Moment bounds for a tetrahedron of two-orbital ions with five electrons

The cluster has eight orbitals and five electrons, with model parameters in eV:
- ions A, B, C and D: orbitals a and b at ε = 0, with a raised by 1; U = 2.5, J = 0.5
Each atom has Σ εᵢnᵢ + U Σ nᵢ↑nᵢ↓, plus Kanamori's (U − 5J/2)nᵢnⱼ − 2J Sᵢ·Sⱼ + J(c†ᵢ↑c†ᵢ↓cⱼ↓cⱼ↑ + h.c.) for each pair of its orbitals. The hopping −t Σσ (c†ᵢσ cⱼσ + h.c.) has t = 1 for A(a)–B(a), B(a)–C(a), C(a)–D(a), A(a)–D(a), A(a)–C(a) and B(a)–D(a).

E(S) is this finite model's lowest energy with total spin S, measured from 2 eV, the rounded minimum without hopping. Do high-degree operators on single atoms or bilinears between atoms give the better lower bound?

Bounds are rounded outwards (lower ones down, upper ones up, after a tiny safety margin that can shift even round values). Gaps and percentages come from the printed numbers, and those marked ≤ are rounded up.

Writing n(s) for n electrons with spin s, the interacting atoms have these lowest energies at and near their fillings:
- A, B, C and D: 0(0) at 0; 1(1/2) at 0; 2(0) at 2.382; 2(1) at 2; 3(1/2) at 6

Without hopping, a lowest state has 1(1/2) on A, 1(1/2) on B, 1(1/2) on C and 2(1) on D, at 2. With it, numerical eigenvectors give E(1/2) ≤ −3.8093, E(3/2) ≤ −3.7987 and E(5/2) ≤ −2.9999. For certified lower bounds we minimize ⟨H⟩ over symmetric moments that make ⟨X†Y⟩ positive semidefinite for X and Y in one list for the whole cluster, in a state annihilated by Σnᵢ − 5, by the total Sᶻ − S and S⁺, and by operators that lead to an impossible sector. The list always has 1, c, c† and the bilinears within each atom.

One route adds the bilinears between atoms, which gives the D, Q and G conditions. The other makes each interacting atom's density matrix positive, and adds the spin-½ parts of its cubic operators c†cc and quintic ones c†c†ccc, with adjoints, in which just one orbital, a hopping one, appears an odd number of times. For example, with A's orbitals numbered in order, the commutator of c₁↑ with that atom's energy is c₁↑ + 2.5n₁↓c₁↑ + n₂↑c₁↑ + 1.5n₂↓c₁↑ − 0.5S⁻₂c₁↓ + 0.5c†₁↓c₂↓c₂↑. Spin dressing adds Sᶻc↑ + S⁻c↓, with an ion's spin and another atom's hopping electron.

constraints | moments for each S | seconds | E(1/2) ≥ | E(3/2) ≥ | E(5/2) ≥ | gap/|E(1/2)|
atomic density matrices | 35, 35, 35 | 0.2 | −5.001 | −5.001 | −3.0001 | 31%
those + cubic | 63, 63, 63 | 0.3 | −3.8891 | −3.8825 | −3.0001 | 2.1%
those + cubic + quintic | 123, 123, 123 | 0.8 | −3.8570 | −3.8487 | −3.0001 | 1.3%
DQG | 53, 53, 53 | 0.5 | −3.918 | −3.8283 | −3.0001 | 2.9%
DQG + atomic density matrices | 58, 58, 58 | 0.5 | −3.918 | −3.8283 | −3.0001 | 2.9%
both routes | 138, 138, 138 | 1.4 | −3.8280 | −3.8090 | −3.0001 | 0.49%
both + spin dressing | 180, 180, 180 | 2.4 | −3.8220 | −3.8071 | −3.0001 | 0.33%

For the doublet, which hopping takes down to −3.81 eV, DQG leaves 2.3 times the gap that the atomic route does. The trial states put the quartet 10.6 meV above the doublet, and the table proves at least 2.2 meV. These are some uncertified optimal moments for S = 1/2, each rounded on its own, where a hop is Σσ (c†c + h.c.).

mean of | first row | with cubic | DQG | last row | trial state, symmetrized
electrons in A(a) | 0.500 | 0.478 | 0.507 | 0.496 | 0.499
electrons in A(b) | 0.750 | 0.772 | 0.743 | 0.754 | 0.751
spin squared on A | 1.062 | 0.950 | 0.969 | 0.931 | 0.926
hop A(a)–B(a) | 1.000 | 0.923 | 0.952 | 0.950 | 0.957
spin product of A and B | −0.292 | −0.254 | −0.260 | −0.248 | −0.246

Scaling every hopping changes the comparison as follows, leaving out S = 5/2 (within 1 meV throughout).

S | factor | E(S) ≤ | with cubic | gap | DQG | gap
1/2 | 0.25 | −0.6160 | −0.751 | 22% | −0.6197 | 0.60%
1/2 | 0.5 | −1.3228 | −1.594 | 21% | −1.3579 | 2.7%
1/2 | 2 | −9.6673 | −9.6988 | 0.33% | −9.7466 | 0.82%
1/2 | 4 | −21.5868 | −21.6121 | 0.12% | −21.6365 | 0.23%
3/2 | 0.25 | −0.68541 | −0.7501 | 9.4% | −0.68571 | 0.044%
3/2 | 0.5 | −1.41421 | −1.592 | 13% | −1.41422 | ≤0.01%
3/2 | 2 | −9.6589 | −9.6890 | 0.31% | −9.6700 | 0.11%
3/2 | 4 | −21.5818 | −21.5989 | 0.079% | −21.5886 | 0.032%